Free energy of the four-state Potts antiferromagnet on the close-packed triangular bilayer

The infinite close-packed triangular bilayer has sites A and B in each cell (x,y). The bonds are A–A(1,0), A–A(0,1), A–A(1,−1), A–B, A–B(−1,0), A–B(0,−1), B–B(1,0), B–B(0,1), B–B(1,−1) and their translates, where a bare letter means cell 0. Each site has one of the colours a, b, c, d, and δᵢⱼ is 1 for equal colours and 0 otherwise. The Boltzmann weight has a factor (3/5)^δᵢⱼ for each bond. Z sums these weights on a box of N sites with free boundaries. Bound p = lim (ln Z)/N, which is −βf per site.

Bounds are rounded outwards (lower ones down, upper ones up). Gaps and percentages come from the printed numbers.

The best product state found is uniform. By Gibbs–Bogoliubov, p is at least any state's entropy plus its mean log weight, here ln 4 + (9/8) ln(3/5), so p ≥ 0.8116.

Order the sites by y, then x, then letter, and write the weight as a product of one factor W per site, which depends on that site and on a few earlier ones, its shield. Summing over the last site turns its W into a number R(shield), and so on backwards, so each site multiplies Z by between min R and max R. Moving a positive factor from some sites in one W to their translates in another leaves p unchanged, and can make R more even. Each site is numbered 0, and its shield 1, 2, … is the first k of its list, but always includes those before the semicolon, with which it interacts.
A: B(−1,0), A(−1,0), A(1,−1), B(0,−1), A(0,−1); B(1,−1), A(2,−1), B(2,−1)
B: A, B(−1,0), B(1,−1), B(0,−1); B(2,−1), A(2,−1), A(1,−1), A(3,−1)
Shield states are listed up to permuting the colours.

With nothing moved, only the sites that interact with site 0 matter.
A: W = (3/5)^(δ₀₁ + δ₀₂ + δ₀₃ + δ₀₄ + δ₀₅). The 51 sums run from R(aabcd) = 0.360 + 3×0.600 = 2.160 to R(aaaaa) = 0.078 + 3 = 3.078.
B: W = (3/5)^(δ₀₁ + δ₀₂ + δ₀₃ + δ₀₄), so R(aaaa) = 81/625 + 3 = 1956/625, R(aaab) = R(aaba) = R(abaa) = R(abbb) = 27/125 + 3/5 + 2 = 352/125, R(aabb) = R(abab) = R(abba) = 2×9/25 + 2 = 68/25, R(abcd) = 4×3/5 = 12/5, and otherwise R = 64/25.
Hence, rounding outwards, 2.160 × 12/5 ≤ e^(2p) ≤ 3.078 × 1956/625, and 0.822 ≤ p ≤ 1.133.

At k = 4, move factors from 2,5 of A to 0,3 of A; 3,4 of A to 0,1 of A; 3,5 of A to 0,2 of A; 1,2 of B to 0,1 of A; 1,4 of B to 0,4 of A and 2,4 of B to 0,3 of B.
A: W = (3/5)^(δ₀₁ + δ₀₂ + δ₀₃ + δ₀₄ + δ₀₅) · (16/15)^(δ₀₂ + δ₀₃ − δ₂₅ − δ₃₅) · (18/17)^(δ₀₁ − δ₃₄) · (17/16)^(δ₀₁ + δ₀₄). The 51 sums run from R(abccb) = 0.598 + 0.340 + 0.361 + 0.885 = 2.184 to R(abbaa) = 0.258 + 0.410 + 2 = 2.668.
B: W = (3/5)^(δ₀₁ + δ₀₂ + δ₀₃ + δ₀₄) · (16/17)^(−δ₀₃ + δ₁₂ + δ₁₄ + δ₂₄), so R(aaaa) = 2.616, R(aaab) = R(abaa) = R(abbb) = 0.216 + 0.565 + 2×0.941 = 2.663, R(aaba) = 0.180 + 0.531 + 2×0.834 = 2.379, R(aabb) = R(abab) = R(abba) = 2.581, R(aabc) = R(abca) = R(abcb) = 2.445, R(abac) = R(abbc) = R(abcc) = 2.583, R(abcd) = 2.438.
Hence, rounding outwards, 2.184 × 2.378 ≤ e^(2p) ≤ 2.668 × 2.664, and 0.823 ≤ p ≤ 0.981.

Next, arbitrary moved factors are optimized for each side separately, the lower one by a local search. The upper bound is then the Markov entropy decomposition, which replaces the entropy per site by that of a site given its shield. Gaps are relative to Δ = p − 0.8116, the gain over uniformly random states, which is 0.0839 at the midpoint of the best bounds.
k | shield states | p ≥ | p ≤ | gap/Δ | time
4 | 66 | 0.860 | 0.937 | 92% | 0.09 s
5 | 102 | 0.863 | 0.935 | 86% | 0.1 s
6 | 374 | 0.877 | 0.926 | 58% | 0.2 s
7 | 1,430 | 0.888 | 0.903 | 18% | 0.5 s
8 | 5,590 | 0.890 | 0.901 | 13% | 5 s

Adding A(2,−1) for A and A(1,−1) for B at k = 7 divides the gap by 3.3, while adding B(2,−1) for B at k = 5 removes 6.5% of it. The Bethe approximation, 0.9122, lies 13% of Δ above the best upper bound. At k = 6, the upper bound is 1.133 with nothing moved, no better with one-site factors, 0.928 with pairs and 0.926 with triples, as with all factors.

The local distribution that attains the k = 8 upper bound has, uncertified, ⟨δᵢⱼ⟩ = 0.179, against 0.250 in the product state. With the weight (3/5)^(δᵢⱼ) changed to w^(δᵢⱼ), w = 1/2 gives p ≤ 0.762 and w = 18/25 gives p ≤ 1.056. As p is convex in ln w, with slope (9/2)⟨δᵢⱼ⟩, chords to p ≥ 0.890 prove 0.156 ≤ ⟨δᵢⱼ⟩ ≤ 0.203, averaged over bonds. For the entropy s = p − (9/2)⟨δᵢⱼ⟩ ln(3/5) that means 1.24 ≤ s ≤ 1.37, out of ln 4 = 1.386.